Quantum free energy of a sextic well with a negative quartic term at T = 1

With ħ and Boltzmann's constant 1, H = p²/2 + V on the whole line, and V = x⁶ − 2x⁴ + x². Bound F = −T ln Z, where Z = tr e^(−H/T).

Bounds are rounded outwards (lower ones down, upper ones up), and the gaps between them come from the printed numbers, unless stated otherwise.

Take a Gaussian state centred at 0 with variances 1/3 in x and 4/3 in p. By Wick, ⟨x⁶⟩ = 5/9, ⟨x⁴⟩ = 1/3 and ⟨x²⟩ = 1/3, so ⟨H⟩ = 2/3 + 5/9 − 2/3 + 1/3 = 8/9. The variances' product is (n + ½)² = 4/9, and that Bose occupation n gives the entropy S = (n + 1)ln(n + 1) − n ln n ≈ 0.47847. Any state has ⟨H⟩ − TS ≥ F (Gibbs–Bogoliubov), so F ≤ 0.4105.

Oscillator states |n⟩ of frequency 2 have ⟨H⟩ = (5/16)n³ − (9/32)n² + (11/8)n + 39/64, whose lowest values are 0.609, 2.016, 4.734, 10.641, 21.609. By Peierls's inequality their Boltzmann factors sum to at most Z, so all those with n ≤ 39 together give F ≤ 0.3773.

From below, V = (13/25)x² − 72/125 + P with P = (x² + 2/5)(x² − 6/5)² ≥ 0. Dropping P lowers every level, and leaves a harmonic well with floor −72/125 and ω² = 26/25. The floor plus T ln(2 sinh(ω/2T)), about −0.57600 + 0.06257, gives F ≥ −0.5135.

Golden–Thompson, tr e^(A+B) ≤ tr e^A e^B, puts F above its classical value: Z ≤ √(T/2π) ∫e^(−V/T). The first factor is 0.39894, and interval arithmetic puts the integral at most 2.4255, so F ≥ 0.0329. Keeping ω²x²/2 with the kinetic energy, for ω = 3/2, Mehler's kernel gives Z ≤ √(ω/(2π sinh(ω/T))) ∫exp((κx² − V)/T) with κ = ω²/2 − Tω tanh(ω/2T) ≈ 0.1723. The first factor is 0.33484, and with κ unrounded the integral is at most 2.6904, so F ≥ 0.1044.

Jensen's inequality for paths about their centroid (Feynman–Hibbs) smears V with variance 1/(12T) = 1/12 into x⁶ − (3/4)x⁴ + (5/16)x² + 29/576. The same formula then bounds Z from below, with an integral of at least 1.8935, so F ≤ 0.2806. Binding paths to their centroid with frequency ω = 5/2 (Feynman–Kleinert) cuts the variance to v = (T/ω²)(u coth u − 1) ≈ 0.0757702, where u = ω/2T, and adds T ln(sinh u/u) − ω²v/2 ≈ 0.01128. The potential is then about x⁶ − 0.8634x⁴ + 0.3491x² + 0.05913. Unrounded, it gives an integral of at least 1.913, so F ≤ 0.2703.

Another split, picked for its gap in a larger basis, is V = 5x² − 8 + P with P = (x² + 2)(x² − 2)². Now keep P, and let Π project on the harmonic well's lowest states. The levels of ΠHΠ bound F from above. Replacing P by the smaller PΠ(ΠPΠ)⁻¹ΠP (Bazley–Fox) bounds it from below, and changes only finitely many harmonic levels, so the rest sum exactly. Gaps are relative to the estimated mean energy above V's minimum, Δ ≈ 0.882.
states | F ≥ | F ≤ | gap/Δ | time
2 | −0.910 | 0.683 | 181% | <0.01 s
4 | 0.213 | 0.299 | 9.8% | <0.01 s
6 | 0.226 | 0.266 | 4.5% | <0.01 s
8 | 0.2401 | 0.2468 | 0.76% | <0.01 s
12 | 0.24166 | 0.24237 | 0.080% | <0.01 s
16 | 0.24189 | 0.24202 | 0.015% | <0.01 s
24 | 0.2419367 | 0.2419387 | 0.00023% | <0.01 s
32 | 0.2419374 | 0.2419377 | 3.4×10⁻⁵% | <0.01 s
With 8 states the first levels lie in [0.510, 0.515], [1.807, 1.817], [3.85, 3.94], [6.65, 6.74], [9.74, 10.65]. With the first split, 12 states would leave an unrounded gap of 6.8% of Δ. That split's harmonic bound beats the first row's lower bound.

These are the bounds on F over a range of temperatures, with each simple method's parameters chosen anew.
T | harmonic: F ≥ | classical: F ≥ | Mehler: F ≥ | 32 states | Gaussian: F ≤ | Peierls: F ≤ | Hibbs: F ≤ | Kleinert: F ≤
4 | −5.207 | −3.330 | −3.278 | [−3.178, −3.177] | −2.468 | −2.798 | −3.171 | −3.172
2 | −1.821 | −0.808 | −0.747 | [−0.625, −0.624] | −0.272 | −0.401 | −0.607 | −0.611
1 | −0.514 | 0.032 | 0.104 | [0.241, 0.242] | 0.411 | 0.378 | 0.281 | 0.271
1/2 | −0.052 | 0.246 | 0.328 | [0.475, 0.476] | 0.567 | 0.563 | 0.556 | 0.523
1/4 | 0.088 | 0.250 | 0.340 | [0.510, 0.511] | 0.582 | 0.582 | 0.767 | 0.573